Excited levels of a sum of two powers, bounded by tangent power laws

In the continuum in three dimensions, H = −∇² + V(r) (ħ = 1, mass ½), with V(r) = r − 0.2/r. A level (n,ℓ) has n radial nodes and angular momentum ℓ. Bound (0,5), (1,4), (2,3), (4,0), (1,5), (0,8), (3,4), (2,8) and (0,20), with errors relative to each level's kinetic energy.

Bounds are rounded outwards (lower ones down, upper ones up). Errors and gaps come from the printed numbers.

Here V′ = 0.2/r² + 1 is positive, and V″ = −0.4/r³. If V is a convex function of h(r), each tangent c + a h lies below V and bounds every level from below, by min–max. Concavity gives upper bounds. Any contact radius t is valid. The tables round the best t, and give the tangent's a and c, the level in the potential a h, and the bound that results. Errors are measured from the middle of the node count's intervals, in the last table.

For h = −1/r, rV″ + 2V′ = 2 is positive, so V is convex in h. Then a = 0.2 + t² and c = 2t. The Coulomb levels give E ≥ c − 0.25a²/N², with N = n + ℓ + 1. This is best where t³V′ = 0.2t + t³ equals 2N².
level | N | t | a | c | level of a h | lower | error
(0,5) | 6 | 4.1 | 17.01 | 8.200 | −2.009 | 6.19 | 12%
(1,4) | 6 | 4.1 | 17.01 | 8.200 | −2.009 | 6.19 | 32%
(2,3) | 6 | 4.1 | 17.01 | 8.200 | −2.009 | 6.19 | 50%
(4,0) | 5 | 3.7 | 13.89 | 7.400 | −1.929 | 5.47 | 90%
(1,5) | 7 | 4.6 | 21.36 | 9.200 | −2.328 | 6.87 | 28%
(0,8) | 9 | 5.4 | 29.36 | 10.800 | −2.661 | 8.13 | 8.2%
(3,4) | 8 | 5 | 25.20 | 10.000 | −2.481 | 7.51 | 53%
(2,8) | 11 | 6.2 | 38.64 | 12.400 | −3.085 | 9.31 | 30%
(0,20) | 21 | 9.6 | 92.36 | 19.200 | −4.836 | 14.36 | 3.5%

For h = r², rV″ − V′ = −0.6/r² − 1 is negative, so V is concave in h. Then a = 0.1/t³ + 0.5/t and c = 0.5t − 0.3/t. The oscillator gives E ≤ c + M√a, with M = 4n + 2ℓ + 3. This is best where t³V′ = 0.2t + t³ equals 0.5M².
level | M | t | a | c | level of a h | upper | error
(0,5) | 13 | 4.4 | 0.11481 | 2.1318 | 4.4049 | 6.537 | 4.2%
(1,4) | 15 | 4.8 | 0.10507 | 2.338 | 4.862 | 7.20 | 11%
(2,3) | 17 | 5.2 | 0.09687 | 2.542 | 5.291 | 7.84 | 15%
(4,0) | 19 | 5.6 | 0.089855 | 2.746 | 5.695 | 8.45 | 22%
(1,5) | 17 | 5.2 | 0.09687 | 2.542 | 5.291 | 7.84 | 9.7%
(0,8) | 19 | 5.6 | 0.089855 | 2.7464 | 5.6954 | 8.442 | 2.9%
(3,4) | 23 | 6.4 | 0.078506 | 3.153 | 6.444 | 9.60 | 15%
(2,8) | 27 | 7.1 | 0.07070 | 3.508 | 7.179 | 10.69 | 9.8%
(0,20) | 43 | 9.7 | 0.051656 | 4.8191 | 9.7730 | 14.593 | 1.3%

For h = r, V″ = −0.4/r³ is negative, so V is concave in h. Then a = 0.2/t² + 1 and c = −0.4/t. By scaling, E ≤ c + ε a^(2/3), where ε is a node-count bound for −∇² + r.
level | ε | t | a | c | level of a h | upper | error
(0,5) | 6.4931 | 4.3 | 1.010817 | −0.09302 | 6.53984 | 6.4469 | 0.11%
(1,4) | 6.9993 | 4.7 | 1.009054 | −0.08511 | 7.04148 | 6.9564 | 0.29%
(2,3) | 7.5047 | 5 | 1.0080 | −0.0800 | 7.5447 | 7.465 | 0.45%
(4,0) | 7.9442 | 5.3 | 1.00712 | −0.0755 | 7.9819 | 7.907 | 1.3%
(1,5) | 7.637 | 5.1 | 1.00769 | −0.07843 | 7.67610 | 7.5977 | 0.20%
(0,8) | 8.3982 | 5.6 | 1.006378 | −0.07143 | 8.43387 | 8.3625 | 0.045%
(3,4) | 9.1684 | 6.1 | 1.005375 | −0.06557 | 9.20122 | 9.1357 | 0.32%
(2,8) | 10.383 | 6.9 | 1.004201 | −0.05797 | 10.41206 | 10.3541 | 0.14%
(0,20) | 14.553 | 9.7 | 1.002126 | −0.04124 | 14.57362 | 14.5324 | 0.025%

A validated node count gives the true levels. They are shown with the gap between the best bounds above and the uncertified kinetic energy and mean radius:
level | E between | envelope gap | ⟨T⟩ | ⟨r⟩
(0,5) | 6.44447 and 6.44448 | 12% | 2.18 | 4.31
(1,4) | 6.94969 and 6.94970 | 33% | 2.35 | 4.65
(2,3) | 7.4535 and 7.4536 | 51% | 2.52 | 4.99
(4,0) | 7.8713 and 7.8714 | 91% | 2.67 | 5.27
(1,5) | 7.59248 and 7.59249 | 28% | 2.56 | 5.08
(0,8) | 8.36124 and 8.36125 | 8.3% | 2.81 | 5.59
(3,4) | 9.12600 and 9.12601 | 53% | 3.07 | 6.10
(2,8) | 10.34920 and 10.34921 | 30% | 3.47 | 6.91
(0,20) | 14.53120 and 14.53121 | 3.5% | 4.86 | 9.69

Of the eight steps between these levels in order of energy, the envelopes prove (4,0) < (0,8), (3,4) < (2,8) and (2,8) < (0,20). Convexity in −1/r itself (Baumgartner–Grosse–Martin) puts (1,4) above (0,5) and (2,3) above (1,4), in fact by 0.51 and 0.50. Concavity in r² puts (2,3) below (1,5), in fact by 0.14.